Weighted cluster bounds for the t–J model on a two-dimensional net with four-rings, 8-rings and four sites per cell at n = 1/2

Spin-½ electrons move on an infinite two-dimensional lattice with sites A, B, C and D in each cell, and the operators c are projected so that no site is doubly occupied. Each cell's bonds, with the far end's cell offset in brackets, are of two types:
  α: A–C, A–D, B–C, B–D
  β: B–A(0,1), A–B(1,1)
Coordination numbers are 4 for A and B, and 2 for C and D.

  H = Σ_bonds [−t T_ij + J(S_i·S_j − (1/4) n_i n_j)],

with T_ij = Σ_σ (c†_iσ c_jσ + h.c.), n_i = n_i↑ + n_i↓ and S_i the spin at i. Here t = 1 and J = 0.5. There are n = 1/2 electrons per site, or 2 per cell, and e is the ground-state energy per site. How well do clusters of 2 to 10 sites bound e from below?

Bounds are rounded outwards (lower ones down, upper ones up). Gaps and percentages come from the printed numbers.

Single bonds. First write H as a sum of two-site operators h.
  α, 4 per cell (1 = A, 2 = C): h = −T_12 + 0.5 S_1·S_2 − 0.125 n_1 n_2. With N = 0 to 2 electrons the lowest levels are 0, −1 and −0.5.
  β, 2 per cell (1 = B, 2 = A): the same h as α.
The minima add, so e ≥ [4 × (−1) + 2 × (−1)]/4 = −1.5000.

Upper bounds come from trial states. Uncorrelated sites, filled at random, have energy −3/64. A Fermi sea with one fixed spin direction on each site (a net spin of 0.25 per site) gives e ≤ −0.6616. Separate strips holding 17/18 of the bonds, in matrix-product states of bond dimension 120, give e ≤ −0.8626. A gap is the distance from a lower bound to −0.8626, relative to the energy −3/64 + 0.8626 ≈ 0.8157 gained over the uncorrelated sites.

Anderson's clusters. Averaging a ground state over the lattice's symmetries keeps its energy and gives equivalent terms equal means. The equivalent sites are A ~ B and C ~ D. So if a cluster operator h has the same total coefficient, for each type of term, as one cell of H − μ Σ n_i, then 4e − 2μ = ⟨h⟩, which is at least the lowest level λ of h over all sectors of particle number and Sᶻ. Each bound has its own best μ, and a cluster's means refer to a mixture of the lowest states of h with the right density. The table gives the lower bound on e when each total is shared equally, and when the shares are optimized. Sites are named by position, so B10 is site B of cell (1,0).
row | sites | shape | bonds | largest sector | equal weights | optimized | gap | seconds
(a) | A00 C00 B11 | path | 1α 1β | 6 | −1.2045 | −1.2029 | 42% | <0.1
(b) | A00 C00 D00 B11 | star | 2α 1β | 12 | −1.1328 | −1.1303 | 33% | <0.1
(c) | A00 B00 C00 A01 | path | 2α 1β | 12 | −1.2000 | −1.1586 | 36% | <0.1
(d) | A00 B00 C00 D00 A01 | 4-ring, one dangling site | 4α 1β | 30 | −1.0574 | −1.0320 | 21% | 0.1
(e) | A00 A11 B11 C11 D11 A12 | 4-ring, two dangling sites | 4α 2β | 90 | −0.9883 | −0.9613 | 12% | 0.2
(f) | A00 B00 C00 D00 A01 C01 D01 | 4-ring, three dangling sites | 6α 1β | 210 | −1.0226 | −0.9946 | 16% | 0.3
(g) | A00 B10 A11 B11 C11 D11 A12 | 4-ring, three dangling sites | 4α 3β | 210 | −0.9695 | −0.9562 | 11% | 0.3
(h) | A00 B00 C00 D00 A01 B01 C01 D01 | two 4-rings | 8α 1β | 560 | −1.0502 | −0.9945 | 16% | 0.4
(i) | A00 B10 A11 B11 C11 D11 A12 B22 | 4-ring, four dangling sites | 4α 4β | 560 | −0.9557 | −0.9522 | 11% | 0.4
(j) | A00 B00 C00 D00 A01 A12 B12 C12 D12 | two 4-rings | 8α 2β | 1680 | −1.0182 | −0.9994 | 17% | 1
(k) | A00 B00 C00 D00 A01 B01 C01 D01 B12 | two 4-rings, one dangling site | 8α 2β | 1680 | −0.9929 | −0.9409 | 9.6% | 2
(l) | A00 B00 C00 D00 A01 B11 A12 B12 C12 D12 | two 4-rings, four 8-rings | 8α 4β | 4200 | −0.9834 | −0.9834 | 15% | 2
(m) | A00 A11 B11 C11 D11 A12 B12 C12 D12 B23 | two 4-rings, two dangling sites | 8α 3β | 4200 | −0.9693 | −0.9261 | 7.8% | 4
With equal weights (f), (h), (j), (k), (l) and (m) each lose to some smaller cluster. Optimized, (i) with 8 sites beats every equal-weight row. At equal size, optimized (i) beats (h) and (m) beats (l) despite having fewer bonds.

Number the sites as listed, from 1. Row (a) has bonds α 12, β 13. Its optimized weights, at μ = −0.72, round to
  h = −4 T_12 − 2 T_13 + 2 S_1·S_2 + S_1·S_3 − 0.5 n_1 n_2 − 0.25 n_1 n_3 + n_1 + 0.44 n_3 + 1.44 n_2.
With 0, 1, 2, … electrons the lowest levels are about 0.00, −3.373, −3.370, 0.51. The proved minimum gives e ≥ [−3.3732 − 0.72 × 2]/4 = −1.2033. A separate certificate, not shown, has less rounded coefficients, and its own minimum over all particle numbers gives −1.2029.

Row (d) has bonds α 13 14 23 24, β 25. Its optimized weights, at μ = −0.13, round to
  h = −1.13(T_13 + T_14)/2 − 2.87(T_23 + T_24)/2 − 2 T_25 + 1.03(S_1·S_3 + S_1·S_4)/2 + 0.97(S_2·S_3 + S_2·S_4)/2 + S_2·S_5 − 0.45(n_1 n_3 + n_1 n_4)/2 − 0.05(n_2 n_3 + n_2 n_4)/2 − 0.25 n_2 n_5 + 0.14 n_1 + 0.12 n_5 + 0.26(n_3 + n_4)/2.
The levels are about 0.00, −2.84, −3.866, −3.869, −3.59, −1.61. The proved minimum gives e ≥ [−3.8694 − 0.13 × 2]/4 ≥ −1.0324. A separate certificate with less rounded coefficients gives −1.0320.

Row (e) has bonds α 24 25 34 35, β 13 36. Its optimized weights, at μ = −0.11, round to
  h = −1.28(T_24 + T_25)/2 − 2.72(T_34 + T_35)/2 − 2(T_13 + T_36)/2 + 0.73(S_2·S_4 + S_2·S_5)/2 + 1.27(S_3·S_4 + S_3·S_5)/2 + (S_1·S_3 + S_3·S_6)/2 − 1.35(n_2 n_4 + n_2 n_5)/2 + 0.85(n_3 n_4 + n_3 n_5)/2 − 0.25(n_1 n_3 + n_3 n_6)/2 − 0.17(n_1 + n_6)/2 + 0.69 n_2 − 0.3 n_3 + 0.22(n_4 + n_5)/2.
The levels are about 0.00, −2.60, −3.54, −3.625, −3.623, −3.24, −1.49. The proved minimum gives e ≥ [−3.6253 − 0.11 × 2]/4 ≥ −0.9614. A separate certificate with less rounded coefficients gives −0.9613.

Row (i) has bonds α 35 36 45 46, β 14 23 38 47. In its certificate, at μ = 0, h is the sum over rows of the coefficient times the average of the operators.
operators | equal share | mean at equal shares (uncertified) | optimized coefficient, rounded
n_i on A and B, total 0:
  n_1, n_2, n_7, n_8 | 2/3 | 0.48 | −0.38
  n_3, n_4 | 1/3 | 0.54 | 0.38
The terms that leave no choice add −4(T_35 + T_36 + T_45 + T_46)/4 − 2(T_14 + T_23 + T_38 + T_47)/4 + 2(S_3·S_5 + S_3·S_6 + S_4·S_5 + S_4·S_6)/4 − 0.5(n_3 n_5 + n_3 n_6 + n_4 n_5 + n_4 n_6)/4 + (S_1·S_4 + S_2·S_3 + S_3·S_8 + S_4·S_7)/4 − 0.25(n_1 n_4 + n_2 n_3 + n_3 n_8 + n_4 n_7)/4.
The levels are about 0.00, −2.03, −3.28, −3.60, −3.809, −3.810, −3.802, −2.92, −1.89. The proved minimum gives e ≥ −3.8098/4 ≥ −0.9525. A separate certificate with less rounded coefficients gives −0.9522. Equal weights let ⟨n_3⟩ exceed ⟨n_1⟩ by 0.06, and the optimum brings both to about 0.51.

Reweighting (i) gains 0.0035, or 3.8% of its gap at equal weights.

The gap 0.0896 of (i) splits among the terms of H by the difference of their uncertified means:
term | coefficient per site | mean in the bound | in the best trial state | part of the gap
T_ij on α bonds | −1 | 0.599 | 0.645 | −0.046
T_ij on β bonds | −0.5 | 0.511 | 0.264 | 0.124
S_i·S_j on α bonds | 0.5 | −0.085 | −0.094 | −0.005
n_i n_j on α bonds | −0.125 | 0.178 | 0.159 | 0.002
S_i·S_j on β bonds | 0.25 | −0.079 | −0.012 | 0.017
n_i n_j on β bonds | −0.0625 | 0.214 | 0.252 | −0.002

Result: −0.9261 ≤ e ≤ −0.8626, a gap of 7.8%. The lower bound comes from row (m), by a separate certificate that is not shown. The best mean-field energy found, −0.6616, is too high by 0.2010 to 0.2645.